Casimir bounds for a Heisenberg magnet on a graph of seven sites and seven bonds

Site i has spin sᵢ and spin vector Sᵢ (ħ = 1). Enclose the lowest eigenvalue E₀ of
  (a) H = S₁·S₂ + S₁·S₃ + 2S₂·S₄ + 2S₃·S₄ + 2S₄·S₅ + 2S₅·S₆ + S₆·S₇, with spin 1/2 on sites 1, 4, 5 and 7; 3/2 on sites 2, 3 and 6
  (b) H = S₁·S₂ + S₁·S₃ + S₂·S₄ + S₃·S₄ + S₄·S₅ + 3S₅·S₆ + S₆·S₇, with all spins 1/2
  (c) H = S₁·S₂ + S₁·S₃ + 2S₂·S₄ + 2S₃·S₄ + 2S₄·S₅ + 2S₅·S₆ + 2S₆·S₇, with spin 1 on sites 1, 2, 3, 4, 6 and 7; 1/2 on site 5
  (d) H = 2S₁·S₂ + 2S₁·S₃ + 2S₂·S₄ + 2S₃·S₄ + 2S₄·S₅ + S₅·S₆ + 2S₆·S₇, with spin 1/2 on sites 1, 4, 5 and 6; 3/2 on sites 2, 3 and 7

Bounds are rounded outwards (lower ones down, upper ones up). Percentages come from the rounded numbers as printed.

(a) Giving each term its own lowest eigenvalue, E₀ ≥ −51/4. Larger blocks can do better, and the addition of angular momenta solves some of them.

If the spins of two groups of sites add up to p ≥ q, the scalar product of their spin vectors is at least −q(p + 1). Allowing stars (a site with some of its neighbours), write H as the sum of the left sides in
  S₅·S₆ ≥ −(1/2)·(5/2) = −5/4
  S₁·(S₂ + S₃) ≥ −(1/2)·4 = −2
  2S₄·(S₂ + S₃ + S₅) ≥ −2·(1/2)·(9/2) = −9/2
  S₆·(S₅ + S₇) ≥ −1·(5/2) = −5/2
The shared terms add up: 1 + 1 = 2 for S₅·S₆. So E₀ ≥ −41/4 = −10.25. Allowing bipartite blocks (two groups with every bond between them) gains nothing.

For an upper bound, take the state with
  S₁ + S₄ (spin 1) and S₂ + S₃ (spin 3) coupled to spin 2 up, with scalar product −4 and ⟨S₁ᶻ⟩ = ⟨S₄ᶻ⟩ = −1/3, ⟨S₂ᶻ⟩ = ⟨S₃ᶻ⟩ = 4/3
  S₅ + S₇ (spin 1) and S₆ coupled to spin 1/2 down, with scalar product −5/2 and ⟨S₅ᶻ⟩ = ⟨S₇ᶻ⟩ = 1/6, ⟨S₆ᶻ⟩ = −5/6
In a group of sites at its largest spin p, Sᵢ acts as sᵢ/p times the group's spin, and an inner bond gives sᵢsⱼ. The moments follow from a rule: if spins p and q are coupled to total spin S with Sᶻ = S, the first has the mean z component [S(S+1) + p(p+1) − q(q+1)]/(2S + 2). A bond between separate factors of the state gives ⟨Sᵢᶻ⟩⟨Sⱼᶻ⟩. This gives ⟨H⟩ = −1 − 1 + 2·(−1) + 2·(−1) + 2·(−1/3)·(1/6) + 2·(−5/4) − 5/4 = −355/36 ≤ −9.8611.

Hence −10.25 ≤ E₀ ≤ −9.8611, a gap of 3.9% of the trial energy's depth below the spectrum's mean (at 0). Numerically (uncertified) E₀ ≈ −10.0295, so the lower bound has 57% of the slack.

(b) Term by term, E₀ ≥ −27/4.

Allowing stars, write H as the sum of the left sides in
  2S₅·S₆ ≥ −2·(1/2)·(3/2) = −3/2
  S₁·(S₂ + S₃) ≥ −(1/2)·2 = −1
  S₄·(S₂ + S₃ + S₅) ≥ −5/4
  S₆·(S₅ + S₇) ≥ −1
Here 2 + 1 = 3 for S₅·S₆. So E₀ ≥ −19/4 = −4.75. Allowing bipartite blocks gains nothing.

For an upper bound, take the state with
  S₂ + S₃ (spin 1) and S₁ + S₄ (spin 1) coupled to spin 0, with scalar product −2
  the singlet S₅·S₆ = −3/4
  S₇ᶻ = 1/2
This gives ⟨H⟩ = −1/2 − 1/2 − 1/2 − 1/2 + 3·(−3/4) = −17/4 = −4.25.

Hence −4.75 ≤ E₀ ≤ −4.25, a gap of 12% of the trial energy's depth below the spectrum's mean (at 0). Numerically E₀ ≈ −4.3787, so the lower bound has 74% of the slack.

(c) Term by term, E₀ ≥ −20.

Allowing stars, write H as the sum of the left sides in
  S₁·(S₂ + S₃) ≥ −1·3 = −3
  2S₄·(S₂ + S₃ + S₅) ≥ −2·1·(7/2) = −7
  2S₆·(S₅ + S₇) ≥ −2·1·(5/2) = −5
So E₀ ≥ −15. Allowing bipartite blocks gains nothing.

For an upper bound, take the state with
  S₁ + S₄ (spin 2) and S₂ + S₃ (spin 2) coupled to spin 0, with scalar product −6
  S₆ and S₅ + S₇ (spin 3/2) coupled to spin 1/2 up, with scalar product −5/2 and ⟨S₅ᶻ⟩ = 5/18, ⟨S₆ᶻ⟩ = −1/3, ⟨S₇ᶻ⟩ = 5/9
This gives ⟨H⟩ = −3/2 − 3/2 + 2·(−3/2) + 2·(−3/2) + 2·(−5/6) + 2·(−5/3) = −14.

Hence −15 ≤ E₀ ≤ −14, a gap of 7.1% of the trial energy's depth below the spectrum's mean (at 0). Numerically E₀ ≈ −14.5848, so the upper bound has 58% of the slack.

(d) Term by term, E₀ ≥ −59/4.

Allowing stars, write H as the sum of the left sides in
  S₆·S₇ ≥ −(1/2)·(5/2) = −5/4
  2S₁·(S₂ + S₃) ≥ −2·(1/2)·4 = −4
  2S₄·(S₂ + S₃ + S₅) ≥ −2·(1/2)·(9/2) = −9/2
  S₆·(S₅ + S₇) ≥ −(1/2)·3 = −3/2
Here 1 + 1 = 2 for S₆·S₇. So E₀ ≥ −45/4 = −11.25. Allowing bipartite blocks gains nothing.

For an upper bound, take the state with
  S₂ + S₃ (spin 3) and S₁ + S₄ (spin 1) coupled to spin 2 up, with scalar product −4 and ⟨S₁ᶻ⟩ = ⟨S₄ᶻ⟩ = −1/3, ⟨S₂ᶻ⟩ = ⟨S₃ᶻ⟩ = 4/3
  S₆ and S₇ coupled to spin 1 up, with scalar product −5/4 and ⟨S₆ᶻ⟩ = −1/4, ⟨S₇ᶻ⟩ = 5/4
  S₅ᶻ = 1/2
This gives ⟨H⟩ = 2·(−1) + 2·(−1) + 2·(−1) + 2·(−1) + 2·(−1/3)·(1/2) + (1/2)·(−1/4) + 2·(−5/4) = −263/24 ≤ −10.9583.

Hence −11.25 ≤ E₀ ≤ −10.9583, a gap of 2.7% of the trial energy's depth below the spectrum's mean (at 0). Numerically E₀ ≈ −11.1540, so the upper bound has 67% of the slack.